Contact forces on a line: energy bounds for AAB, AAC and AABC with masses 1 : 4 : 2

Particles on a continuous line, at zero total momentum, have H = Σpᵢ²/2mᵢ − Σgᵢⱼ δ(xᵢ − xⱼ), with ħ = 1, masses m_A = 1, m_B = 4 and m_C = 2, and couplings g_AA = 2, g_AB = 1, g_AC = 4 and g_BC = 4. Like particles are bosons. Bound the bottom E of the spectrum of AAB, AAC and AABC, and test its stability.

Bounds given as decimals are rounded outwards (lower ones down, upper ones up), and decimal values of ε down. Percentages come from the printed numbers.

Pairs. If the kinetic energy is shared out as Σaᵢⱼpᵢⱼ², with pᵢⱼ conjugate to xᵢ − xⱼ, each attractive pair contributes at least −g²/4a. With μ the reduced mass, the naive a = 1/[2μ(N − 1)], for N particles, drops the pairs' overall motion, and Hall and Post's a = (mᵢ + mⱼ)/(2μΣm) does not. Their optimized version also mixes spectators' momenta into each pᵢⱼ (particles are numbered alphabetically). Percentages are gaps to the best upper bound, relative to its size.
For AAB, the attractive pairs AA and AB get a = (1/2, 5/16) and E ≥ −2 + 2 × (−4/5) = −18/5 (51%), or a = (1/3, 25/48) and E ≥ −3 + 2 × (−12/25) = −99/25 (67%). With p₁₂ = (p₁ − p₂)/2 and p₁₃ = (p₁ − p₃)/2 − (1/16)p₂, the shares can be a = (0.7703, 0.3629), rounded down, and E ≥ −2.676 (13%).
For AAC, the attractive pairs AA and AC get a = (1/2, 3/8) and E ≥ −2 + 2 × (−32/3) = −70/3 (61%), or a = (1/2, 9/16) and E ≥ −2 + 2 × (−64/9) = −146/9 (12%). With p₁₂ = (p₁ − p₂)/2 and p₁₃ = (p₁ − p₃)/2 − (2/9)p₂, the shares can be a = (0.3610, 0.6124), rounded down, and E ≥ −15.84 (9.4%).
For AABC, the attractive pairs AA, AB, AC and BC get a = (1/3, 5/24, 1/4, 1/8) and E ≥ −3 + 2 × (−6/5) + 2 × (−16) − 32 = −347/5 (120%), or a = (1/4, 25/64, 9/32, 9/32) and E ≥ −4 + 2 × (−16/25) + 2 × (−128/9) − 128/9 = −3596/75 (52%). With p₁₂ = (p₁ − p₂)/2, p₁₃ = (p₁ − p₃)/2 − (3/13)p₂ − (11/39)p₄, p₁₄ = (p₁ − p₄)/2 − (1/4)p₂ − (23/76)p₃ and p₃₄ = (p₃ − p₄)/2 − (1/32)(p₁ + p₂), the shares can be a = (0.30957, 0.12867, 0.49155, 0.32447), rounded down, and E ≥ −35.72 (13%).

Orderings. Cut space into the orderings of the particles, and split each contact's g into shares y and y′ for the two orderings that meet there. In one ordering, give the particles numbers u that step up by y from left to right. Completing the squares |∂ᵢΨ + 2mᵢuᵢΨ|², with Σmu shifted to 0, absorbs those shares and leaves the energy ε = −2[Σmu² − (Σmu)²/Σm], so E ≥ min ε. One choice is y = g/2. Another is Barta's, 2mᵢuᵢ = −∂ᵢ ln ψ for ψ = exp(−Σκᵢⱼ|xᵢ − xⱼ|) with κ = μg, and then ε is ψ's local energy. Mirror images are counted together.
For AAB, κ = 1 (AA) and 4/5 (AB).
ordering | ε for y = g/2 | 2mu from ψ | its ε
AAB | −11/3 | −9/5, 1/5, 8/5 | −49/25
ABA | −1 | −9/5, 0, 9/5 | −81/25
Halving is limited by AAB, where u = (0, 1, 3/2) and E ≥ −2[10 − 7²/6] = −11/3 (54%). Barta's choice is limited by ABA, and gives E ≥ −81/25 (36%).
For AAC, κ = 1 (AA) and 8/3 (AC).
ordering | ε for y = g/2 | 2mu from ψ | its ε
AAC | −27/2 | −11/3, −5/3, 16/3 | −137/9
ACA | −16 | −11/3, 0, 11/3 | −121/9
Halving is limited by ACA, where u = (0, 2, 4) and E ≥ −2[24 − 8²/4] = −16 (10%). Barta's choice is limited by AAC, and gives E ≥ −137/9 (5.1%).
For AABC, κ = 1 (AA), 4/5 (AB), 8/3 (AC) and 16/3 (BC).
ordering | ε for y = g/2 | 2mu from ψ | its ε
AABC | −20 | −67/15, −37/15, −56/15, 32/3 | −43.21
AACB | −223/4 | −67/15, −37/15, 0, 104/15 | −1427/75
ABAC | −79/4 | −67/15, −16/3, −13/15, 32/3 | −42.36
ABCA | −551/16 | −67/15, −16/3, 16/3, 67/15 | −30.62
ACAB | −41 | −67/15, −16/3, 43/15, 104/15 | −27.21
BAAC | −135/4 | −104/15, −43/15, −13/15, 32/3 | −38.94
Halving is limited by AACB, where u = (0, 1, 3, 5) and E ≥ −2[119 − 27²/8] = −223/4 (76%). Barta's choice is limited by AABC, and gives E ≥ −43.21 (37%).

Best shares. Maximizing min ε, with y + y′ ≥ g at each contact, is a convex problem, whose solution is rounded here. The last column compares its multipliers with the orderings' probabilities in the best one-term trial state, each rounded so that they add up to 1. For AAB:
ordering | y | ε | probability
AAB | 1, 0.225 | −2.402 | 0.616 / 0.667
ABA | 0.775, 0.775 | −2.403 | 0.384 / 0.333
So E ≥ −2.403, and with six decimals in y, E ≥ −2.402 (1.1%, 0.05 s).
For AAC:
ordering | y | ε | probability
AAC | 1, 2.097 | −14.49 | 0.594 / 0.583
ACA | 1.903, 1.903 | −14.49 | 0.406 / 0.417
So E ≥ −14.49, and with six decimals in y, E ≥ −14.4876 (0.049%, <0.01 s).
For AABC:
ordering | y | ε | probability
AABC | 1, 0.83, 2.52 | −32.07 | 0.189 / 0.168
AACB | 1, 1.41, 1.48 | −32.02 | 0.173 / 0.210
ABAC | 1.32, 0.17, 2.75 | −32.15 | 0.145 / 0.126
ABCA | 1.34, 2, 1.25 | −31.99 | 0.270 / 0.264
ACAB | 1.41, 2.59, −0.34 | −31.99 | 0.143 / 0.157
BAAC | −0.32, 1, 2.59 | −32.00 | 0.080 / 0.075
So E ≥ −32.15, and with six decimals in y, E ≥ −32.03 (1.3%, 0.03 s).

Upper bounds. The state exp(−Σ c × gap between neighbours) is continuous if each rate c depends only on the two groups that the gap separates, and an ordering then has weight Π1/c, as does its mirror image.
For AAB, ψ has c = 9/5 (A|AB) and 8/5 (B|AA), and the weighted mean of its ε gives E ≤ −153/65. Rates (1.8, 1.8) give −2.370, and a sum of six such terms gives −2.377 (0.2 s).
For AAC, ψ has c = 11/3 (A|AC) and 16/3 (C|AA), and the weighted mean of its ε gives E ≤ −275/19. Rates (3.7, 5.3) give −14.4780, and a sum of six such terms gives −14.4805 (0.2 s).
For AABC, ψ has c = 67/15 (A|ABC), 104/15 (B|AAC), 32/3 (C|AAB), 104/15 (AA|BC) and 49/5 (AB|AC), and the weighted mean of its unrounded ε gives E ≤ −31.10. Rates (4.7, 7.9, 9.9, 7.4, 9.9) give −31.49, and a sum of six such terms gives −31.61 (7.1 s).

Result. The same method bounds the fragments, whose energies are the break-up thresholds. For AAB, −2.402 ≤ E ≤ −2.377. The thresholds obey E(AA) ≥ −1 and E(AB) ≥ −2/5, so AAB is stable by at least 1.3. For AAC, −14.4876 ≤ E ≤ −14.4805. The thresholds obey E(AC) ≥ −16/3 and E(AA) ≥ −1, so AAC is stable by at least 9.1. For AABC, −32.03 ≤ E ≤ −31.61. The thresholds obey E(ABC) ≥ −19.14, E(AAC) ≥ −14.49, E(BC) + E(AA) ≥ −11.67 and E(AC) + E(AB) ≥ −5.74, and the rest are no lower than the last, so AABC is stable by at least 12.